Ising model on the fcc lattice, with J₁, J₃ and Y

The infinite fcc lattice consists of the integer points (x, y, z) with x + y + z even, with metric R² = x² + y² + z². Each site has a spin σ = ±1, and H = Σ J σᵢσⱼ + Σ Y σᵢσⱼσₖσₗ, counting each pair once, with couplings labelled by symmetry class. Y acts on every image of the regular tetrahedron (0,0,0), (1,1,0), (1,0,1), (0,1,1) (2 per site).

class | R² | example | pairs per site
1 | 2 | (0,0,0) to (1,1,0) | 6
3 | 6 | (0,0,0) to (2,1,1) | 12

Bound the ground-state energy per site, E₀, for (J₁, J₃, Y) = (3, 1, 2), (−12, 5, 3), (−3, 1, 1), (4, 1, −1) and (2, −1, 1).

With spatial averages C = ⟨σᵢσⱼ⟩ and U = ⟨σᵢσⱼσₖσₗ⟩, the energy per site is E = 6J₁C₁ + 12J₃C₃ + 2YU. An inequality that holds in every state of a small cluster can be averaged over all the cluster's symmetry images. That makes it a linear constraint on these moments in any configuration, periodic or not. Below, a, b, c, … are the values on a cluster's sites, in order, and brackets give the classes of their pairs. Each step adds a constraint that the last optimum violates, and minimizes E again. The steps were picked from a wider search, with the final certificate known.

For (3, 1, 2), E = 18C₁ + 12C₃ + 4U. Term by term, E ≥ −34 at the moments (C₁, C₃, U) = (−1, −1, −1).
On the equilateral triangle a (0,0,0), b (1,1,0), c (1,0,1) [all pairs in class 1], ⟨(a+b+c)²⟩ = 3 + 6C₁ ≥ 1, as the sum is odd, so L₁ = 1 + 3C₁ ≥ 0. It was −2 at the last optimum; now linear programming gives E ≥ −22 at (−1/3, −1, −1).
On the equilateral triangle a (1,2,−1), b (0,0,0), c (2,1,1) [all pairs in class 3], (a+b+c)² ≥ 1 gives L₂ = 1 + 3C₃ ≥ 0. It was −2; now E ≥ −14 at (−1/3, −1/3, −1).
On the regular tetrahedron a (0,0,0), b (1,1,0), c (1,0,1), d (0,1,1) [all pairs in class 1; abcd in U], ⟨(1−a)(1−b)(1−c)(1−d) + (1+a)(1+b)(1+c)(1+d)⟩ = 2 + 12C₁ + 2U, so L₃ = 1 + 6C₁ + U ≥ 0. It was −2; now E ≥ −8 at (0, −1/3, −1).
The certificate is E + 8 = 4L₂ + 3L₃ + (1 + U), in which no term is negative. From above, a search of periodic cells suggests σ = −1 only at (0,0,0), (1,1,0), (1,0,1), (1,0,3), with periods (2,0,0), (0,2,0), (0,0,4) (8-site cell). Per cell 24 of 48 and 64 of 96 pairs are antiparallel, which matches the optimum, so E₀ = −8.
Relative to the ordering energy (a uniformly random configuration’s energy minus this one’s), 8, the gap went 325%, 175%, 75%, 0, and dropping one constraint reopens it to 100% (L₂) or 75% (L₃). For general couplings the multipliers are 4J₃ on L₂, J₁ on L₃ and 2Y − J₁ on (1 + U). Varying Y alone, the proof holds for Y ≥ 3/2. Below 3/2 the structure is beaten by σ = −1 only where y ≡ 0 mod 2 (2-site cell, L1₀ order), with moments (−1/3, −1/3, 1).

For (−12, 5, 3), E = −72C₁ + 60C₃ + 6U. With L₁ to L₃, E ≥ −98 at (1, −1/3, −1).
On (0,0,0), (1,1,0), (−1,0,1) [ab, ac in class 1; bc in 3], (b+c−a)² ≥ 1 gives L₄ = 1 − 2C₁ + C₃ ≥ 0. It was −4/3; now E ≥ −50 at (1/3, −1/3, −1).
On the regular tetrahedron a (0,0,0), b (1,1,0), c (1,0,1), d (0,1,1), add these lines, whose means follow the arrows:
  −(ab + ac + ad + bc + bd + cd) → −6C₁
  3abcd → 3U
Over 2⁴ states the least sum is −3, so L₅ = 1 − 2C₁ + U ≥ 0. It was −2/3; now E ≥ −46 at (1/3, −1/3, −1/3).
On a (1,0,−1), b (0,1,−1), c (0,0,0), d (2,0,0), e (1,1,0), f (0,1,1), g (1,2,1), add:
  bc − (ab + ac + ae + be + ce) − 2(cf + de + ef + eg) → −12C₁
  2(af + bd + bg + cg + df + dg) → 12C₃
  abce → U
Over 2⁷ states the least sum is −7, so L₆ = 7 − 12C₁ + 12C₃ + U ≥ 0. It was −4/3; now E ≥ −282/7 at (3/7, −1/7, −1/7).
On a (1,0,−1), b (0,0,0), c (2,0,0), d (1,1,0), e (0,2,0), f (2,2,0), g (1,0,1), k (0,1,1), l (2,1,1), m (1,2,1), add:
  ek + fl − (bg + bk + cg + cl + gk + gl + km + lm) − 2(dg + dm) − 3(bd + cd + em + fm) − 4(dk + dl) − 5(de + df) − 8ad → −48C₁
  4(ae + af + ak + al + eg + fg) + 2(bl + bm + ck + cm + el + fk) → 36C₃
  4ef − 4gm → 0, in a further class 2, with R² = 4
  bdgk + cdgl + dekm + dflm → 4U
Over 2¹⁰ states the least sum is −24, so L₇ = 6 − 12C₁ + 9C₃ + U ≥ 0. It was −4/7; now E ≥ −38 at (1/3, −1/3, 1).
The certificate is E + 38 = 2L₂ + 6L₇. Take σ = −1 only where z ≡ 0, 1 mod 4 (4-site cell). Per cell 8 of 24 and 32 of 48 pairs are antiparallel, which matches the optimum, so E₀ = −38.
Relative to the ordering energy, 38, the gap went 158%, 32%, 21%, 6.0%, 0, and dropping one constraint reopens it to 6.0% (L₇). Dropping just L₂ costs nothing. The simpler choice of σ = +1 everywhere has moments (1, 1, 1), so the certificate's nonzero terms are L₂ = 4 and L₇ = 4, and it lies 2·4 + 6·4 = 32 above the lower bound.

For (−3, 1, 1), E = −18C₁ + 12C₃ + 2U. With L₁ to L₇, E ≥ −9 at (1/2, 0, 0).
The certificate is E + 9 = (3/4)L₄ + (3/4)L₅ + (5/4)L₇. Take σ = −1 only where x + y − z ≡ 0, 2 mod 8 (4-site cell). Per cell 6 of 24 and 24 of 48 pairs are antiparallel, which matches the optimum, so E₀ = −9.
Relative to the ordering energy, 9, dropping one constraint reopens the gap to 3.7% (L₄), 11% (L₅) or 7.9% (L₇). As U = −(9/4)L₄ + (3/4)L₅ + (1/4)L₇, any configuration within ε of E₀ has −3ε ≤ U ≤ ε.

For (4, 1, −1), E = 24C₁ + 12C₃ − 2U. With L₁ to L₇, E ≥ −14 at (−1/3, −1/3, 1).
The certificate is E + 14 = 8L₁ + 4L₂ + 2(1 − U). Take σ = −1 only where y ≡ 0 mod 2 (2-site cell, L1₀ order). Per cell 8 of 12 and 16 of 24 pairs are antiparallel, which matches the optimum, so E₀ = −14.
Relative to the ordering energy, 14, dropping one constraint reopens the gap to 57% (L₂). Dropping just L₁ costs nothing. For general couplings the multipliers are 2J₁ on L₁, 4J₃ on L₂ and −2Y on (1 − U). Varying Y alone, the proof holds for Y ≤ 0.

For (2, −1, 1), E = 12C₁ − 12C₃ + 2U. With L₁ to L₇, E ≥ −14 at (−1/3, 1, 1).
On (2,0,0), (1,1,0), (0,−1,1) [ab in 1; ac, bc in 3], (a+b−c)² ≥ 1 gives L₈ = 1 + C₁ − 2C₃ ≥ 0. It was −4/3; now E ≥ −8 at (0, 1/2, −1).
On a (0,0,0), b (1,1,0), c (2,2,0), d (2,1,1), e (1,2,1), f (0,0,2), g (1,1,2), add:
  ab + de + dg + eg → 4C₁
  −(bf + cg + df + ef) − 2(ad + ae + ag) → −10C₃
  af − bg → 0, in class 2
  bcde → U
Over 2⁷ states the least sum is −5, so L₉ = 5 + 4C₁ − 10C₃ + U ≥ 0. It was −1; now E ≥ −50/7 at (−1/7, 3/7, −1/7).
On a (1,0,−1), b (0,1,−1), c (1,−1,0), d (0,0,0), e (2,0,0), f (−1,1,0), g (1,1,0), k (0,2,0), l (0,−1,1), m (−1,0,1), o (1,0,1), p (0,1,1), r (2,1,1), s (1,2,1), t (0,0,2), u (1,1,2), add:
  4(ac + ae + bf + bk + ce + fk + lm + lt + mt + rs + ru + su) + ad + ag + bd + bg + cd + co + df + dl + dm + eg + eo + fp + gk + gr + gs + kp + lo + mp + or + ot + ou + ps + pt + pu − 2(ab + cl + er + fm + ks + tu) → 60C₁
  −3(af + ak + al + ar + bc + be + bm + bs + cm + cr + ct + el + es + eu + fl + fs + ft + km + kr + ku + lu + mu + rt + st) − 4(ap + bo + cp + dr + ds + du + ep + fo + gl + gm + gt + ko) → −120C₃
  2(abdg + cdlo + dfmp + egor + gkps + optu) − 2dgop → 10U
Over 2¹⁶ states the least sum is −50, so L₁₀ = 5 + 6C₁ − 12C₃ + U ≥ 0. It was −8/7; now E ≥ −6 at (−1/3, 1/3, 1).
The certificate is E + 6 = L₃ + L₁₀. Take σ = −1 only where 2x + z ≡ 0, 1 mod 4 (4-site cell, chalcopyrite-like order). Per cell 16 of 24 and 16 of 48 pairs are antiparallel, which matches the optimum, so E₀ = −6.
Relative to the ordering energy, 6, the gap went 133%, 33%, 19%, 0, and dropping one constraint reopens it to 33% (L₃) or 19% (L₁₀). The simpler choice of σ = +1 everywhere has moments (1, 1, 1), so the certificate's nonzero term is L₃ = 8, and it lies 8 above the lower bound.

The searches whose results were kept took 0.5 s, with candidate clusters and inequalities already listed.